Casimir bounds for a Heisenberg magnet on a graph of seven sites and twelve bonds

Site i has spin sᵢ and spin vector Sᵢ (ħ = 1). Enclose the lowest eigenvalue E₀ of
  (a) H = 2S₁·S₂ + S₁·S₃ + S₁·S₄ + S₂·S₃ + S₂·S₄ + S₃·S₄ + S₃·S₅ + S₃·S₆ + S₄·S₅ + S₄·S₆ + S₅·S₆ + 2S₆·S₇, with all spins 1/2
  (b) H = 2S₁·S₂ + 3S₁·S₃ + 3S₁·S₄ + 3S₂·S₃ + 3S₂·S₄ + 2S₃·S₄ + 2S₃·S₅ + 3S₃·S₆ + 2S₄·S₅ + 3S₄·S₆ + 3S₅·S₆ + S₆·S₇, with all spins 1/2

Bounds are rounded outwards (lower ones down, upper ones up). Percentages come from the rounded numbers as printed.

(a) Giving each term its own lowest eigenvalue, E₀ ≥ −21/2. Larger blocks can do better, and the addition of angular momenta solves some of them.

If the spins of two groups of sites add up to p ≥ q, the scalar product of their spin vectors is at least −q(p + 1). Allowing stars (a site with some of its neighbours), write H as the sum of the left sides in
  S₁·S₂ ≥ −(1/2)·(3/2) = −3/4
  (3/2)S₆·S₇ ≥ −(3/2)·(1/2)·(3/2) = −9/8
  (1/2)S₁·(S₂ + S₃ + S₄) ≥ −(1/2)·(1/2)·(5/2) = −5/8
  (1/2)S₂·(S₁ + S₃ + S₄) ≥ −5/8
  (1/2)S₃·(S₁ + S₂ + S₄ + S₅ + S₆) ≥ −(1/2)·(1/2)·(7/2) = −7/8
  (1/2)S₄·(S₁ + S₂ + S₃ + S₅ + S₆) ≥ −7/8
  (1/2)S₅·(S₃ + S₄ + S₆) ≥ −5/8
  (1/2)S₆·(S₃ + S₄ + S₅ + S₇) ≥ −(1/2)·(1/2)·3 = −3/4
The shared terms add up: 1 + 1/2 + 1/2 = 2 for S₁·S₂; 3/2 + 1/2 = 2 for S₆·S₇; 1/2 + 1/2 = 1 for S₁·S₃, S₁·S₄, S₂·S₃, S₂·S₄, S₃·S₄, S₃·S₅, S₃·S₆, S₄·S₅, S₄·S₆, S₅·S₆. So E₀ ≥ −25/4 = −6.25.

Over all pairs of a group with total spin S, Σ Sᵢ·Sⱼ = [S(S+1) − Σ sᵢ(sᵢ+1)]/2. Allowing fully connected groups, write H as the sum of the left sides in
  2S₆·S₇ ≥ −2·(1/2)·(3/2) = −3/2
  S₁·S₂ + S₁·S₃ + S₂·S₃ ≥ (3/4 − 3·(3/4))/2 = −3/4
  S₁·S₂ + S₁·S₄ + S₂·S₄ ≥ −3/4
  S₃·S₄ + S₃·S₅ + S₃·S₆ + S₄·S₅ + S₄·S₆ + S₅·S₆ ≥ (0 − 4·(3/4))/2 = −3/2
Here 1 + 1 = 2 for S₁·S₂. So E₀ ≥ −9/2 = −4.5. Allowing bipartite blocks (two groups with every bond between them) gains nothing.

For an upper bound, take 3a − b, where a = (1,2)(3,4)(6,7), b = (1,2)(3,4)(5,6) are products of singlets (↑↓ − ↓↑)/√2, with the free spin up. Between two of them, Sᵢ·Sⱼ is −3/4 or 3/4 times the overlap if their bonds link i to j in an odd or even number of steps, and otherwise 0. So
  ⟨a|H|a⟩ = (3/4)(−2 − 1 − 2) = −15/4
  ⟨a|b⟩ = −1/2, ⟨a|H|b⟩ = (−3/8)(−2 − 1 − 1 − 2) = 9/4
  ⟨b|H|b⟩ = (3/4)(−2 − 1 − 1) = −3
and ⟨H⟩ = [9·(−15/4) − 6·(9/4) − 3]/[9 − 6·(−1/2) + 1] = −201/52 ≤ −3.8653.

Hence −4.5 ≤ E₀ ≤ −3.8653, a gap of 16% of the trial energy's depth below the spectrum's mean (at 0). Numerically (uncertified) E₀ ≈ −3.8660, so the lower bound has over 99% of the slack.

(b) Term by term, E₀ ≥ −45/2.

Allowing stars, write H as the sum of the left sides in
  2S₅·S₆ ≥ −3/2
  S₁·(S₂ + S₃ + S₄) ≥ −(1/2)·(5/2) = −5/4
  S₂·(S₁ + S₃ + S₄) ≥ −5/4
  2S₃·(S₁ + S₂ + S₅ + S₆) ≥ −2·(1/2)·3 = −3
  2S₄·(S₁ + S₂ + S₃ + S₅ + S₆) ≥ −2·(1/2)·(7/2) = −7/2
  S₆·(S₃ + S₄ + S₅ + S₇) ≥ −(1/2)·3 = −3/2
Here 2 + 1 = 3 for S₅·S₆, S₃·S₆, S₄·S₆; 1 + 1 = 2 for S₁·S₂; 1 + 2 = 3 for S₁·S₃, S₁·S₄, S₂·S₃, S₂·S₄. So E₀ ≥ −12.

Allowing fully connected groups, write H as the sum of the left sides in
  S₃·(S₁ + S₂ + S₅ + S₆) ≥ −3/2
  S₄·(S₁ + S₂ + S₅ + S₆) ≥ −3/2
  S₆·(S₃ + S₄ + S₅ + S₇) ≥ −3/2
  2[S₁·S₂ + S₁·S₃ + S₁·S₄ + S₂·S₃ + S₂·S₄ + S₃·S₄] ≥ 2(0 − 4·(3/4))/2 = −3
  S₃·S₅ + S₃·S₆ + S₅·S₆ ≥ −3/4
  S₄·S₅ + S₄·S₆ + S₅·S₆ ≥ −3/4
Here 1 + 2 = 3 for S₁·S₃, S₂·S₃, S₁·S₄, S₂·S₄; 1 + 1 = 2 for S₃·S₅, S₄·S₅; 1 + 1 + 1 = 3 for S₃·S₆, S₄·S₆, S₅·S₆. So E₀ ≥ −9. Allowing bipartite blocks gains nothing.

For an upper bound, take the state with
  S₁ + S₂ (spin 1) and S₃ + S₄ (spin 1) coupled to spin 0, with scalar product −2
  the singlet S₅·S₆ = −3/4
  S₇ᶻ = 1/2
In a group of sites at its largest spin p, Sᵢ acts as sᵢ/p times the group's spin, and an inner bond gives sᵢsⱼ. A bond between separate factors of the state gives ⟨Sᵢᶻ⟩⟨Sⱼᶻ⟩. This gives ⟨H⟩ = 2·(1/4) + 3·(−1/2) + 3·(−1/2) + 3·(−1/2) + 3·(−1/2) + 2·(1/4) + 3·(−3/4) = −29/4 = −7.25.

Hence −9 ≤ E₀ ≤ −7.25, a gap of 24% of the trial energy's depth below the spectrum's mean (at 0). Numerically E₀ ≈ −7.5553, so the lower bound has 83% of the slack.